Bounds on ground-state correlations in the t–J–V model on the body-centred cubic lattice at n = 7/8

Spin-½ electrons move on an infinite three-dimensional lattice, and the operators c are projected so that no site is doubly occupied. The bond vectors, in the lattice basis, are (1,0,0), (0,1,0), (0,0,1), (1,1,1). Each site has eight bonds.

  H = Σ_bonds [−t T_ij + V n_i n_j + J(S_i·S_j − (1/4) n_i n_j)],

with T_ij = Σ_σ (c†_iσ c_jσ + h.c.), n_i = n_i↑ + n_i↓ and S_i the spin at i. Here t = 1, V = 3 and J = 1. There are n = 7/8 electrons per site, and e is the ground-state energy per site. What can be proved about ⟨S(000)·S(001)⟩ and ⟨n(000) n(001)⟩ and about other local means, in any ground state averaged over the translations and point symmetries of H? Sites are named by position, so 100 is the site at (1,0,0).

Bounds and proved ranges are rounded outwards (lower ends down, upper ends up), and a tiny safety margin can shift even round values. Percentages and ratios come from the printed numbers.

Averaging also over spin rotations changes none of the means bounded here. The state's expectation values (moments) have the given density, and obey four more kinds of constraint. Minimizing and maximizing a mean over all symmetric moments that do so is a semidefinite program, whose dual certifies the range.

Positivity: ⟨O†O⟩ ≥ 0 for every O on one bond, and for all linear combinations of the following. Operators are taken from windows: those of radius 0 to 2, counted in bonds, around the sites 000 001 011 101 111 112 hold 6, 30 and 84 sites. The largest supplies c_i. That of radius 0 supplies S_i; n_i; c†_i c_j; c_i c_j; ñ_i c_j; S_i c_j; S_i S_j; S_i c_l; ñ_i c_l. Here a pair i, j is a bond; l is two bonds from i; ñ_i = n_i − 2/3. Adjoints and all spin components are included. Positivity is also imposed for all O on the sites 000 001 010 011 111. These involve 358 moments and give e ≥ 6.601.

Energy: a ground state lies below every trial state. Uncorrelated sites, filled at random, have energy 539/64. A Fermi sea with one fixed spin direction on each site in a doubled cell (a net spin of 0.06 per site, densities that differ by up to 0.25 on equivalent sites) gives e ≤ 7.501. Separate rods holding 7/12 of the bonds, in matrix-product states of bond dimension 50, give e ≤ 7.539. So the moments' energy is held below 7.501.

Stationarity: ⟨[H, O]⟩ = 0 for every number-conserving O. A search among O of low degree gave no independent equations with no new moments.

Stability: the state is a ground state of H − μN for some chemical potential μ, so ⟨O†[H − μN, O]⟩ ≥ 0. This is imposed for linear combinations of one-site operators from the window of radius 0. Since μ is unknown, they have to conserve N. For Hermitian O it is the sum rule ⟨[O, [H, O]]⟩ ≥ 0:
  O = n(000) gives 8⟨T(000,001)⟩ ≥ 0;
  O = Sᶻ(000) gives 2⟨T(000,001)⟩ − (16/3)⟨S(000)·S(001)⟩ ≥ 0.

The table has the proved ranges as constraints are added, and then as some are weakened again.
constraints | ⟨S(000)·S(001)⟩ | ⟨n(000) n(001)⟩ | seconds
single bonds and energy | −0.657 to 0.063 | 0.749 to 0.876 | <0.1
positivity and energy | −0.314 to 0.021 | 0.749 to 0.825 | 7
+ stationarity | −0.314 to 0.021 | 0.749 to 0.825 | 7
+ stability | −0.314 to 0.021 | 0.749 to 0.825 | 6
no energy ceiling | −0.329 to 0.078 | 0.749 to 0.876 | 5
no energy ceiling and no stability | −0.329 to 0.219 | 0.749 to 0.876 | 5
For ⟨S(000)·S(001)⟩, stationarity leaves the range as it is. With no ceiling it is 1.2 times as wide, and there stability cuts 26% of the range. For ⟨n(000) n(001)⟩, stationarity leaves the range as it is. With no ceiling it is 1.7 times as wide.

With all constraints, the proved ranges are these, beside uncertified values.
mean | bonds apart | proved range | best trial state
⟨T(000,001)⟩ | 1 | −0.001 to 0.212 | 0.000
⟨T(010,100)⟩ | 2 | −0.236 to 0.167 | −0.000006
⟨T(000,011)⟩ | 2 | −0.242 to 0.240 | −0.00001
⟨S(000)·S(001)⟩ | 1 | −0.314 to 0.021 | −0.188
⟨S(000)·S(011)⟩ | 2 | −0.369 to 0.219 | 0.195
⟨S(010)·S(100)⟩ | 2 | −0.520 to 0.219 | 0.195
⟨n(000) n(001)⟩ | 1 | 0.749 to 0.825 | 0.750
⟨n(000) n(011)⟩ | 2 | 0.749 to 0.876 | 0.781

The sign of the spin correlation is left open for ⟨S(000)·S(001)⟩, ⟨S(000)·S(011)⟩ and ⟨S(010)·S(100)⟩. The energy itself is known to 98% of the 0.921 gained over the uncorrelated sites: 6.601 ≤ e ≤ 7.501.